Delsarte–Yudin bounds for 52 axes on ℝP⁶ with the frame potential (1 − r²)⁵

N = 52 undirected axes in ℝ⁷ act as classical particles. Two at an angle θ have the distance r = sin θ. The energy E sums (1 − r²)⁵ over all 1326 pairs, and E₀ is its minimum.

Bounds are rounded outwards (lower ones down, upper ones up). Gaps come from the printed bounds.

With t = cos²θ, a pair has f(t) = t⁵. The zonal polynomials of ℝP⁶ are P₁ = (7t − 1)/6, P₂ = (33t² − 18t + 1)/16, P₃ = (143t³ − 143t² + 33t − 1)/32, P₄ = (4199t⁴ − 6188t³ + 2730t² − 364t + 7)/384, … By the addition theorem, each structure factor S_k = 1 + (1/26) Σ_pairs P_k(t) is a sum of squares. For h = Σ c_k P_k,
E = 1352 c₀ − 26 h(1) + Σ_pairs (f − h) + 26 Σ_(k≥1) c_k S_k,
so E₀ ≥ 1352 c₀ − 26 h(1) if h ≤ f and c₁, c₂, … ≥ 0.

Where should h touch f? The uniform moments are ⟨t^j⟩ = 1/7, 1/21, 5/231, … If S₁ to S_m vanished, a particle's 51 partners would have Σ t^j = 52⟨t^j⟩ − 1 = 45/7, 31/21, 29/231, … up to j = m. Rule m, the Gauss or Radau quadrature for these sums, puts w partners at each root t of a polynomial. As f's derivatives are nonnegative, its Hermite interpolant there is an h ≤ f. Each has c_k ≥ 0, and proves E₀ ≥ 26 Σ w f. The last column is the rule's own 1 + Σ w P_(m+1)(t), which no real configuration can make negative. All entries are calculated from the unrounded t and w.
m | polynomial | t (w) | f(t) | lower bound | S_(m+1)
1 | 119t − 15 | 0.126 (51) | 3.182×10⁻⁵ | 0.042 | −1.4
2 | t(135t − 31) | 0 (23), 0.230 (28) | 0, 0.0006385 | 0.4647 | 0.95
At m = 3, 99t² + 9t − 4 has a root outside (0, 1). Rule 2 has S₄ = 1.7, S₅ = 0.28, S₆ = 1.4, S₇ = 0.94, S₈ = 0.94, and nothing negative up to k = 14, so by duality those degrees add nothing.

For an explicit h of degree 2, round the nodes to 0, 0.23, 0.23 (doubled where h is tangent). Calculated unrounded and shown to 7 decimals, f's divided differences are
order 0: 0, 0.0006436, 0.0006436
order 1: 0.0027984, 0.0139921
order 2: 0.048668
h = 0.0027984t + 0.048668t(t − 0.23)
= −0.0083952t + 0.048668t²
= 0.0011182 + 0.015558 P₁ + 0.0235966 P₂.
Here f − h = t(t − 0.23)² f⁽³⁾(ξ)/6 ≥ 0, h(1) = 0.0402728 and E₀ ≥ 0.464.

The best of 1000 numerical descents has, numerically, 4 kinds of site (30 + 15 + 6 + 1). Its pairs lie at t = 0 (×336), 0.00031 (×90), 0.00205 (×120), 0.00545 (×60), 0.17837 (×120), 0.19875 (×90), 0.23177 (×30), 0.24557 (×240), 0.24872 (×15), 1/4 (×60), 0.25064 (×30), 0.25895 (×120), 0.28778 (×15), where f = 0, <10⁻¹², <10⁻¹², 5×10⁻¹², 0.0001805, 0.0003101, 0.0006688, 0.0008930, 0.0009519, 0.0009766, 0.0009891, 0.001164, 0.001974 (at the unrounded t). Its verified energy gives 0.4647 ≤ E₀ ≤ 0.5559. Relative to the upper bound, the gap is 92% at degree 1 and 16% at 2.

Of the remaining gap of 0.0912, Σ (f − h) supplies 53.1% (all shares are uncertified, and from unrounded values). Here the trial's pairs are assigned to the relaxed optimum's nearest shell in t:
r | partners, relaxed | partners, trial | share of gap
0.878 | 28.0 | 27.69 | 47.7%
1.000 | 23.0 | 23.31 | 5.4%
The S_k supply 46.9%. Forbidding P_k at degree 2 adds the last column to the relative gap. A 0 means zero within the solvers' tolerance.
k | c_k | relaxed S_k | trial S_k | share of gap | loss
1 | 0.0155 | 0 | 0.013 | 5.6% | 84%
2 | 0.0235 | 0 | 0.062 | 41.3% | 76%

No slack term can exceed the gap, so a ground state has every r ≥ 0.59 (by interval bounds on the last f − h; the trial's least is 0.844) and S₁ ≤ 0.0912/(26c₁) ≤ 0.23.